The magnetization curve of a spin-½ Heisenberg strip with two sites and two triangles per cell

Each cell n ∈ ℤ has spins aₙ and bₙ of length ½ (ħ = 1), and

H = H₀ − h Sᶻ_total, with H₀ = Σₙ [aₙ·bₙ + bₙ·aₙ₊₁ + aₙ·aₙ₊₁ + aₙ·aₙ₊₂].

Bound M, the ground state's Sᶻ per cell, for h ≥ 0.

Bounds on energies, M and h are rounded outwards (lower ones down, upper ones up). Widths come from the printed bounds.

Let e(h) be the ground-state energy per cell. At h = 3.2, the translates of

K = 0.5 a₁·b₁ + 0.5 a₂·b₂ + 0.5 b₁·a₂ + 0.5 b₂·a₃ + 0.5 a₁·a₂ + 0.5 a₂·a₃ + a₁·a₃ − 1.19 aᶻ₁ − 0.82 aᶻ₂ − 1.19 aᶻ₃ − 1.6 bᶻ₁ − 1.6 bᶻ₂

add up to H. The lowest sectors of K begin at −0.625 for total Sᶻ = −½ (10 states), −2.344 for ½ (10), −2.55301 for 3/2 (5) and −2.2 for 5/2 (1). So e(3.2) ≥ −2.554.

Below, L ≤ e comes in the same way from clusters of up to nine spins, with the best added operator that cancels between translates. These are separate certificates, which are not printed, and L(3.2) = −2.429 improves on the bound from K. A matrix-product state with ⟨H₀⟩ ≤ ε and magnetization m (both rounded safely) gives e ≤ U = ε − hm, rounded up. Reversing all spins shows that M ≥ 0 for h > 0. A ground state at h is a trial state at h′, so (h′ − h)M ≤ U(h) − L(h′), and the best h′ on each side gives the last column. A cluster certificate proves M = 1 for h > 4.244.

h | ε | m | U | L | proved M
0 | −0.9116 | 0 | −0.9116 | −0.967 | within ±0.23
0.4 | −0.856 | 0.2356 | −0.9502 | −1.003 | 0 to 0.41
0.8 | −0.8003 | 0.3269 | −1.0618 | −1.121 | 0.14 to 0.50
1.2 | −0.7075 | 0.4203 | −1.2118 | −1.277 | 0.26 to 0.58
1.6 | −0.5973 | 0.5 | −1.3973 | −1.458 | 0.34 to 0.64
2 | −0.4908 | 0.5577 | −1.6062 | −1.668 | 0.41 to 0.69
2.4 | −0.3642 | 0.6153 | −1.8409 | −1.906 | 0.47 to 0.74
2.8 | −0.2321 | 0.6666 | −2.0985 | −2.165 | 0.53 to 0.79
3.2 | −0.052 | 0.7262 | −2.3758 | −2.429 | 0.58 to 0.85
3.6 | 0.2004 | 0.8003 | −2.6806 | −2.73 | 0.64 to 0.90
4 | 0.531 | 0.8873 | −3.0182 | −3.05 | 0.73 to 0.96
4.4 | 1 | 1 | −3.4 | −3.4 | 1

The trial magnetization rises at every step of this grid until it saturates.

At h = 2, the rows 1.2 and 3.2 give (−1.277 + 1.6062)/0.8 ≤ M ≤ (−1.6062 + 2.429)/1.2. That interval depends on the cluster (a run of sites in the order a₁, b₁, a₂, …) as follows. The row a₁…a₃ beats the −2.554 of K on the same cluster, because K has only simple weights and no other added operator.

best of up to three clusters of each length, by the sum of both L | L(1.2) | L(3.2) | M(2) | width, as a part of saturation | time
a₁…a₃ | −1.495 | −2.553 | 0.13 to 0.79 | 66% | 0.06 s
a₁…b₃ | −1.467 | −2.548 | 0.17 to 0.79 | 62% | 0.1 s
a₁…a₄ | −1.45 | −2.467 | 0.19 to 0.72 | 53% | 0.2 s
a₁…b₄ | −1.443 | −2.464 | 0.20 to 0.72 | 52% | 0.4 s
first table (up to 9 spins) | −1.277 | −2.429 | 0.41 to 0.69 | 28% | 3 s

The rounded table can't prove an exactly flat plateau, but it limits how wide one can be. A state of magnetization M has ⟨H₀⟩ ≥ L + hM for every row of the first table. To be a ground state it must lie at or below every trial energy, which is possible only between the fields listed here for chosen values of M.

M | ⟨H₀⟩ ≥ | lowest h | highest h
0 | −0.967 | 0 | (−0.856 + 0.967)/0.2356 ≤ 0.48
1/2 | −0.658 | (−0.658 + 0.8003)/(0.5 − 0.3269) ≥ 0.82 | (−0.3642 + 0.658)/(0.6153 − 0.5) ≤ 2.55